The saturation field of a spin-(3/2, ½) Heisenberg strip with two sites, one pentagon and one hexagon per cell

Each cell n ∈ ℤ has spins aₙ and bₙ of lengths 3/2 and ½ (ħ = 1), and

H = H₀ − h Sᶻ_total, with H₀ = Σₙ [aₙ·bₙ + bₙ·aₙ₊₁ + 0.5 aₙ·aₙ₊₂].

Bracket h_sat, the least h at which the polarized state is a ground state.

Upper bounds are rounded up.

The polarized state has ⟨H₀⟩ = 2 × 3/4 + 0.5 × 9/4 = 2.625 per cell. A magnon (one spin lowered by a step) of momentum k costs an eigenvalue of h + T, where the Hermitian matrix T has

T_aa = −2.5 + 1.5 cos 2k, T_bb = −3, T_ab = 0.5√3 (1 + e^(−ik)).

With u = cos k, det(h + T) = h² + 3u²h − 7h − 9u² − 1.5u + 10.5. This is h(h − 4) at k = 0 and (h − 3)(h − 1) at k = π. Over all k, the largest root in h occurs at k ≈ 0.457π. Below it a magnon lowers the energy, so h_sat ≥ h₁ ≈ 4.86043.

For each spin let ν = s − Sᶻ and β = S⁺/√(2s). Then, summing the quadratic form over sites, H = const + β†(h + T)β + V, with

V = Σₙ [ν(aₙ)ν(bₙ) + ν(bₙ)ν(aₙ₊₁) + 0.5 ν(aₙ)ν(aₙ₊₂) + (h − 2.5) ν(aₙ)(ν(aₙ) − 1)/3].

Every part is nonnegative at h₁, so h_sat = h₁ exactly.

For comparison, H is the sum of the translates of

K = (1/2) (a₁·b₁ + a₂·b₂ + b₁·a₂ + b₂·a₃ + a₁·a₃) − h[(1/3) (aᶻ₁ + aᶻ₂ + aᶻ₃) + (1/2) (bᶻ₁ + bᶻ₂)],

whose polarized state lies below all its states with 1, 2, 3 and 4 magnons beyond h ≈ 5.6712, 4.966, 4.318 and 3.766 respectively (no larger number needs more than the highest of these), so h_sat ≤ 5.672. Adding to K the best terms that cancel between translates gives 4.86044.

With coupling g on aₙ·aₙ₊₂, the cluster a₁…b₃ confirms each h₁ as h_sat to 0.00001:

g | h₁ | reached at
−0.5 | 4 | k = 0
0.25 | 4.1267 | k ≈ 0.354π
0.75 | 6.0118 | k ≈ 0.482π
1 | 7.3498 | k ≈ 0.491π
1.5 | 10.2093 | k ≈ 0.496π
2 | 13.1483 | k ≈ 0.498π